Bottom of the lowest band, from local energies, in an orthorhombic lattice with space group Pnma

A particle in the infinite continuum has H = −∇² + V, where

V = −0.3 C₁ − 0.3 C₂ + 0.2 C₃
C₁ = cos x cos z
C₂ = sin x sin y cos z
C₃ = sin x sin 2z

The coordinates are the phases bᵢ·r of the cell's reciprocal basis, so ∇² = ∂x² + 1.5∂y² + 0.5∂z², with energies in units of ħ²b₁²/2m. Reciprocal vectors G = (h, j, l) have integer entries, and |G|² = h² + 1.5j² + 0.5l². Bound the least energy E₀, which is measured from V's mean.

Bounds and percentage ranges are rounded outwards (lower limits down, upper ones up). Percentages come from the printed numbers.

Term by term V ≥ −(0.3×1 + 0.3×1 + 0.2×1) = −0.8, and subdividing the cell proves V ≥ v = −0.506. To improve on E₀ ≥ −0.506, write H = (∇ + ∇S)†·(∇ + ∇S) + ε, with S real and periodic. Here ε = V + ∇²S − |∇S|² is the local energy of exp(−S). The first term is nonnegative and annihilates exp(−S), so min ε ≤ E₀ ≤ max ε (Barta).

Build S from C₁, C₂ and C₃. Each symmetrized wave C below has −∇²C = tC, so its coefficient in ∇Cᵢ·∇Cⱼ is that in CᵢCⱼ times (tᵢ + tⱼ − t)/2.

wave | t | size at most
C₁ | 1.5 | 1
C₂ | 3 | 1
C₃ | 3 | 1
C₄ = sin y sin z | 2 | 1
C₅ = cos 2z | 2 | 1
C₆ = cos 2x | 4 | 1
C₇ = sin 2x sin z | 4.5 | 1
C₈ = sin 2x sin y | 5.5 | 1
C₉ = cos 2x sin y sin z | 6 | 1
C₁₀ = cos 2x cos 2z | 6 | 1
C₁₁ = cos 2y | 6 | 1
C₁₂ = sin y sin 3z | 6 | 1
C₁₃ = sin 2x sin y cos 2z | 7.5 | 1
C₁₄ = cos 2y cos 2z | 8 | 1
C₁₅ = cos 4z | 8 | 1
C₁₆ = sin 2x sin 3z | 8.5 | 1
C₁₇ = cos 2x cos 2y | 10 | 1
C₁₈ = cos 2x sin y sin 3z | 10 | 1
C₁₉ = cos 2x cos 2y cos 2z | 12 | 1
C₂₀ = cos 2x cos 4z | 12 | 1

C₁² = 1/4 + (1/4) C₅ + (1/4) C₆ + (1/4) C₁₀, so |∇C₁|² = 3/8 + (1/8) C₅ − (1/8) C₆ − (3/8) C₁₀
C₁C₂ = (1/4) C₈ + (1/4) C₁₃, so ∇C₁·∇C₂ = −(1/8) C₈ − (3/8) C₁₃
C₁C₃ = (1/4) C₇ + (1/4) C₁₆, so ∇C₁·∇C₃ = −(1/2) C₁₆
C₂² = 1/8 + (1/8) C₅ − (1/8) C₆ − (1/8) C₁₀ − (1/8) C₁₁ − (1/8) C₁₄ + (1/8) C₁₇ + (1/8) C₁₉, so |∇C₂|² = 3/8 + (1/4) C₅ − (1/8) C₆ + (1/8) C₁₄ − (1/4) C₁₇ − (3/8) C₁₉
C₂C₃ = (1/4) C₄ − (1/4) C₉ + (1/4) C₁₂ − (1/4) C₁₈, so ∇C₂·∇C₃ = (1/2) C₄ + (1/2) C₁₈
C₃² = 1/4 − (1/4) C₆ − (1/4) C₁₅ + (1/4) C₂₀, so |∇C₃|² = 3/4 − (1/4) C₆ + (1/4) C₁₅ − (3/4) C₂₀

For S = s₁C₁ + s₂C₂ + s₃C₃, ε has mean −0.375 s₁² − 0.375 s₂² − 0.75 s₃², and its terms include C₁ times −0.3 − 1.5 s₁, C₂ times −0.3 − 3 s₂ and C₃ times 0.2 − 3 s₃.

The coefficients −0.2, −0.1 and 1/15 would make ∇²S cancel V. Tuned for a term-by-term estimate, S = −0.2 C₁ − 0.1 C₂ + 0.067 C₃ gives
ε = −0.02211675 − 0.001 C₃ + 0.0067 C₄ − 0.0075 C₅ + 0.00737225 C₆ + 0.005 C₈ + 0.015 C₁₀ + 0.015 C₁₃ − 0.00125 C₁₄ − 0.00112225 C₁₅ − 0.0134 C₁₆ + 0.0025 C₁₇ + 0.0067 C₁₈ + 0.00375 C₁₉ + 0.00336675 C₂₀.
The waves add up to at most 0.08967 in size, so E₀ ≥ −0.1118.

Tuned for the true minimum, S = −0.18 C₁ − 0.096 C₂ + 0.063 C₃ gives
ε = −0.01858275 − 0.03 C₁ − 0.012 C₂ + 0.011 C₃ + 0.006048 C₄ − 0.006354 C₅ + 0.00619425 C₆ + 0.00432 C₈ + 0.01215 C₁₀ + 0.01296 C₁₃ − 0.001152 C₁₄ − 0.00099225 C₁₅ − 0.01134 C₁₆ + 0.002304 C₁₇ + 0.006048 C₁₈ + 0.003456 C₁₉ + 0.00297675 C₂₀.
At (π/2, 0, 0), ε ≈ −0.0542, and subdivision proves −0.0587 ≤ ε ≤ 0.034 everywhere.

Since min ε is concave in S, it can be maximized numerically, and then proved by subdivision. The listed waves join S in order of their terms' sizes in the last ε above. The shortfall is measured from the upper end of −0.021986 ≤ E₀ ≤ −0.021985, which Ritz's method and a Schur complement give in 599 fully symmetric functions (the ground state is positive, so it has that symmetry).

waves in S | rounded coefficients of C₁, C₂, C₃ | E₀ ≥ | relative shortfall | time
C₁, C₂ and C₃ | −0.18, −0.096, 0.062 | −0.0587 | 167% | 0.2 s
+ C₁₀, C₁₃ | −0.19, −0.098, 0.065 | −0.0443 | 102% | 0.3 s
+ C₅, C₆, C₁₆ | −0.20, −0.10, 0.065 | −0.0376 | 71% | 0.3 s
+ C₄, C₈, C₁₈, C₁₉, C₂₀ | −0.20, −0.100, 0.067 | −0.0269 | 22% | 0.96 s
+ C₇, C₉, C₁₁, C₁₂, C₁₄, C₁₅, C₁₇ | −0.20, −0.10, 0.067 | −0.0241 | 9.6% | 0.8 s
+ 20 more from the previous row's ε | −0.20, −0.10, 0.067 | −0.02218 | 0.89% | 1.4 s

Add one wave to C₁, C₂ and C₃ and optimize again, for six of the 17 others. C₅ with a rounded coefficient of −0.0032 gives E₀ ≥ −0.0525 (removing 17% of the shortfall), C₆ with 0.0019 gives −0.0543 (12%) and C₁₀ with 0.0015 gives −0.0544 (12%). C₄, C₁₃ and C₁₆ each remove little or nothing.

Second-order perturbation theory gives −0.3²×(1/4)/1.5 − 0.3²×(1/8)/3 − 0.2²×(1/4)/3 ≈ −0.022083, which is provably too low, by 0.44% to 0.45% of |E₀|.